Casimir bounds for a Heisenberg magnet in a field on an infinite two-leg ladder

Site i has spin sᵢ and spin vector Sᵢ (ħ = 1). H is the sum of h over all shifts of the site numbers by multiples of 2. Enclose the ground-state energy per cell, e₀, for
  (a) h = 4S₁·S₂ + S₁·S₃ + S₂·S₄ − 7(S₁ᶻ + S₂ᶻ), with all spins 1
  (b) h = 2S₁·S₂ + S₁·S₃ + S₂·S₄ − (5/2)(S₁ᶻ + S₂ᶻ), with all spins 1/2

(a) Giving each term its own lowest eigenvalue, e₀ ≥ −26. Larger blocks can do better, and the addition of angular momenta solves some of them. Translates of a term count as the same term.

Two groups of sites whose spins add up to p and q have, at total spin S, a scalar product of at least [S(S+1) − p(p+1) − q(q+1)]/2. When a block's field μ equals one of its allowed values of S, S(S+1)/2 − μS is least there. Allowing single bonds to take shares of the field, write h as the sum of the left sides in
  (1/2)[S₃·S₁ − (S₁ + S₃)ᶻ] ≥ (1/2)[(2 − 2·2)/2 − 1] = −1
  (1/2)[S₃·S₁ − 2(S₁ + S₃)ᶻ] ≥ (1/2)[(6 − 2·2)/2 − 4] = −3/2
  4[S₁·S₂ − (S₁ + S₂)ᶻ] ≥ 4[(2 − 2·2)/2 − 1] = −8
  (1/2)[S₄·S₂ − (S₂ + S₄)ᶻ] ≥ −1
  (1/2)[S₄·S₂ − 2(S₂ + S₄)ᶻ] ≥ −3/2
The shared terms add up: 1/2 + 1/2 = 1 for S₁·S₃, S₂·S₄; −(1/2)·2 − (1/2)·4 − 4 = −7 for S₁ᶻ; −4 − (1/2)·2 − (1/2)·4 = −7 for S₂ᶻ. So e₀ ≥ −13. Allowing stars (a site with some of its neighbours) gains nothing.

Allowing bipartite blocks (two groups with every bond between them), write h as the sum of the left sides in
  2[S₁·S₂ − (S₁ + S₂)ᶻ] ≥ 2[(2 − 2·2)/2 − 1] = −4
  (1/2)[(S₁ + S₄)·(S₂ + S₃) − 2(S₁ + S₂ + S₃ + S₄)ᶻ] ≥ (1/2)[(6 − 2·6)/2 − 4] = −7/2
  (1/2)[(S₁ + S₄)·(S₂ + S₃) − 3(S₁ + S₂ + S₃ + S₄)ᶻ] ≥ (1/2)[(12 − 2·6)/2 − 9] = −9/2
Here 2 + (1/2)·2 + (1/2)·2 = 4 for S₁·S₂; −2 − (1/2)·4 − (1/2)·6 = −7 for S₁ᶻ, S₂ᶻ; 1/2 + 1/2 = 1 for S₁·S₃, S₂·S₄. So e₀ ≥ −12.

For an upper bound, take the state, repeated every two sites, with
  S₁ and S₂ coupled to spin 1 up, with scalar product −1 and ⟨S₁ᶻ⟩ = ⟨S₂ᶻ⟩ = 1/2
The moments follow from a rule: if spins p and q are coupled to total spin S with Sᶻ = S, the first has the mean z component [S(S+1) + p(p+1) − q(q+1)]/(2S + 2). A bond between separate factors of the state gives ⟨Sᵢᶻ⟩⟨Sⱼᶻ⟩. This gives ⟨h⟩ = 4·(−1) + (1/2)·(1/2) + (1/2)·(1/2) − 7 = −21/2 = −10.5.

Hence −12 ≤ e₀ ≤ −10.5, a gap of 14% of the trial energy's depth below the spectrum's mean (at 0). A ring of 8 sites gives −11.261 (uncertified).

(b) Term by term, e₀ ≥ −11/2.

If the spins of two groups of sites add up to p ≥ q, the scalar product of their spin vectors is at least −q(p + 1). Allowing single bonds to take shares of the field, write h as the sum of the left sides in
  S₃·S₁ − (S₁ + S₃)ᶻ ≥ (2 − 2·(3/4))/2 − 1 = −3/4
  (3/2)S₁·S₂ ≥ −(3/2)·(1/2)·(3/2) = −9/8
  (1/2)[S₁·S₂ − (S₁ + S₂)ᶻ] ≥ (1/2)[(2 − 2·(3/4))/2 − 1] = −3/8
  S₄·S₂ − (S₂ + S₄)ᶻ ≥ −3/4
Here −1·2 − 1/2 = −5/2 for S₁ᶻ; 3/2 + 1/2 = 2 for S₁·S₂; −1/2 − 1·2 = −5/2 for S₂ᶻ. So e₀ ≥ −3.

Allowing stars, write h as the sum of the left sides in
  (1/2)[S₃·S₁ − (S₁ + S₃)ᶻ] ≥ −3/8
  (3/2)[S₁·S₂ − (S₁ + S₂)ᶻ] ≥ (3/2)[(2 − 2·(3/4))/2 − 1] = −9/8
  (1/2)[S₄·S₂ − (S₂ + S₄)ᶻ] ≥ −3/8
  (1/4)S₃·(S₁ + S₄ + S₅) ≥ −(1/4)·(1/2)·(5/2) = −5/16
  (1/4)S₄·(S₂ + S₃ + S₆) ≥ −5/16
Here 1/2 + (1/4)·2 = 1 for S₁·S₃, S₂·S₄; −(1/2)·2 − 3/2 = −5/2 for S₁ᶻ; 3/2 + 1/4 + 1/4 = 2 for S₁·S₂; −3/2 − (1/2)·2 = −5/2 for S₂ᶻ. So e₀ ≥ −5/2 = −2.5.

Allowing bipartite blocks, write h as the sum of the left sides in
  (3/4)[(S₁ + S₄)·(S₂ + S₃) − (S₁ + S₂ + S₃ + S₄)ᶻ] ≥ (3/4)[(2 − 2·2)/2 − 1] = −3/2
  (1/4)[(S₁ + S₄)·(S₂ + S₃) − 2(S₁ + S₂ + S₃ + S₄)ᶻ] ≥ (1/4)[(6 − 2·2)/2 − 4] = −3/4
Here (3/4)·2 + (1/4)·2 = 2 for S₁·S₂; 3/4 + 1/4 = 1 for S₁·S₃, S₂·S₄; −(3/4)·2 − (1/4)·4 = −5/2 for S₁ᶻ, S₂ᶻ. So e₀ ≥ −9/4 = −2.25.

For an upper bound, take the state, repeated every four sites, with
  S₁ + S₄ (spin 1) and S₂ + S₃ (spin 1) coupled to spin 1 up, with scalar product −1 and ⟨S₁ᶻ⟩ = ⟨S₂ᶻ⟩ = ⟨S₃ᶻ⟩ = ⟨S₄ᶻ⟩ = 1/4
In a group of sites at its largest spin p, Sᵢ acts as sᵢ/p times the group's spin, and an inner bond gives sᵢsⱼ. Two cells give e₀ ≤ [2·(−1/4) − 1/4 − 1/4 + 2·(−1/4) + (1/4)·(1/4) + (1/4)·(1/4) − 5/2]/2 = −31/16 = −1.9375.

Hence −2.25 ≤ e₀ ≤ −1.9375, a gap of 16% of the trial energy's depth below the spectrum's mean (at 0). A ring of 12 sites gives −2.052.